Lower bounds from spin-reflection positivity for an open chain of 12 sites in the Hubbard model

The 12 sites have one orbital each, and the 11 bonds are 1–2–…–12. The Hamiltonian is H = −t Σ hᵢⱼ + U Σ nᵢ↑nᵢ↓, where hᵢⱼ = Σσ (c†ᵢσ cⱼσ + h.c.) hops along a bond. Here t = 1 and U = 8, so energies are in units of t.

E(M) is the lowest energy of this finite lattice model with 12 electrons and Sᶻ = M, that is, with total spin at least M. We certify these energies and the spin gap.

Bounds are rounded outwards (lower ones down, upper ones up), unless marked ≈. Differences and percentages come from the printed numbers, and errors marked < are rounded up.

Sites 1, 3, 5, 7, 9 and 11 form one sublattice, against six in the other, and we start from half the difference, M = 0. Exchange particles and holes for the down spins, with a sign on one sublattice. A state becomes a 924×924 matrix W, indexed by the occupations a of six up electrons and b of six down holes. H acts as L(W) = TW + WT + D∘W, where T is the spinless hopping, ∘ multiplies entries, and D(a, b) = 48 − 8a·b. The cross term is minus a Gram matrix.

Replacing a Hermitian W by |W| can't raise that term and changes no other, so some lowest state has W₀ ⪰ 0 (Lieb). If W ≻ 0 and L(W) ⪰ eW, then E(0) tr(W₀W) = tr(W₀L(W)) ≥ e tr(W₀W). This matrix form of Barta's bound needs only 924×924 factorizations for 853,776 amplitudes. The one-electron levels are ±1.942, ±1.771, ±1.497, ±1.136, ±0.709 and ±0.241. W = 1 has L(W) = 2T, so the lowest six give e ≈ 2×(−7.296) = −14.592. The best determinant found gives −2.7108 and a converged Lanczos vector −3.7283. Errors below are measured from the latter, as shares of the correlation energy between the two, 1.0175.

The matrix exp(−βT) is a projected spin-density-wave state, and multiplying its entries by exp(−gD), a Gutzwiller factor, keeps it positive. With tr W² = 1 and δ = 10⁻⁷ added to the diagonal, the largest e and the Rayleigh quotient bracket E(0) (a dash is below −100):

β | g = 0 | g = 0.05 | g = 0.1 | g = 0.2 | g = 0.3
0.1 | [−9.5, −1.9] | [−11.0, −1.3] | [−12.1, −0.9] | [−13.5, −0.4] | [−15, −0.2]
0.2 | [−5.6, −2.81] | [−8.1, −2.3] | [−9.9, −1.7] | [−12.4, −0.8] | [−13.6, −0.4]
0.3 | [−13.0, −2.87] | [−5.6, −2.87] | [−8.0, −2.3] | [−11.3, −1.2] | [−13.1, −0.6]
0.5 | [−51, −1.3] | [−12.4, −2.97] | [−5.1, −3.07] | [−9.5, −1.9] | [−12.1, −0.9]
1 | [–, 3.9] | [−41, −0.8] | [−11.6, −3.01] | [−7.0, −2.91] | [−10.5, −1.6]
2 | [–, 7.9] | [−67, 2.0] | [−25, −1.6] | [−10.9, −3.16] | [−10.3, −2.0]

The best lower bound here, at β = 0.5 and g = 0.1, errs by 135%, and the best upper bound, at β = 2 and g = 0.2, by 56%. Lanczos vectors grown from W = 1 needn't be positive, so δ is tuned for their lower bounds.

steps | least eigenvalue of W | δ | E(0) ≥ | error | E(0) ≤ | error
4 | −0.004 | 0.03 | −5.93 | 216% | −2.992 | 72%
8 | −0.02 | 0.03 | −7.97 | 417% | −3.498 | 23%
12 | −0.009 | 0.1 | −9.50 | 567% | −3.641 | 8.6%
16 | −0.006 | 0.03 | −9.97 | 613% | −3.698 | 3.0%
24 | −0.002 | 0.01 | −10.29 | 645% | −3.7254 | 0.29%
32 | −7×10⁻⁴ | 0.003 | −8.91 | 509% | −3.7280 | 0.029%
48 | −10⁻⁵ | 10⁻⁴ | −7.16 | 337% | −3.7283 | <0.010%

After 141 Lanczos steps, W's eigenvalues begin 0.367, 0.325, 0.237, 0.214 and 0.201, and eight of the 924 are below 10⁻⁷. With δ = 10⁻¹⁰ it proves −3.7288 ≤ E(0) ≤ −3.7283, in 9.6 s. Other sectors go the same way.

M | size of W | free electrons | E(M) ≥ | E(M) ≤ | E(M) − E(M − 1)
0 | 924 | −14.592 | −3.7288 | −3.7283 | –
1 | 792 | −14.110 | −3.5966 | −3.5963 | [0.1317, 0.1325]
2 | 495 | −12.692 | −3.1957 | −3.1955 | [0.4006, 0.4011]
3 | 220 | −10.420 | −2.5787 | −2.5785 | [0.6168, 0.6172]
4 | 66 | −7.426 | −1.8043 | −1.8042 | [0.7742, 0.7745]
5 | 12 | −3.884 | −0.9288 | −0.9287 | [0.8754, 0.8756]
6 | 1 | 0.000 | 0.0000 | 0.0000 | [0.9287, 0.9288]

So the ground state is a singlet, and the lowest state of higher spin is 0.1317 to 0.1325 above it, against 0.482 for free electrons.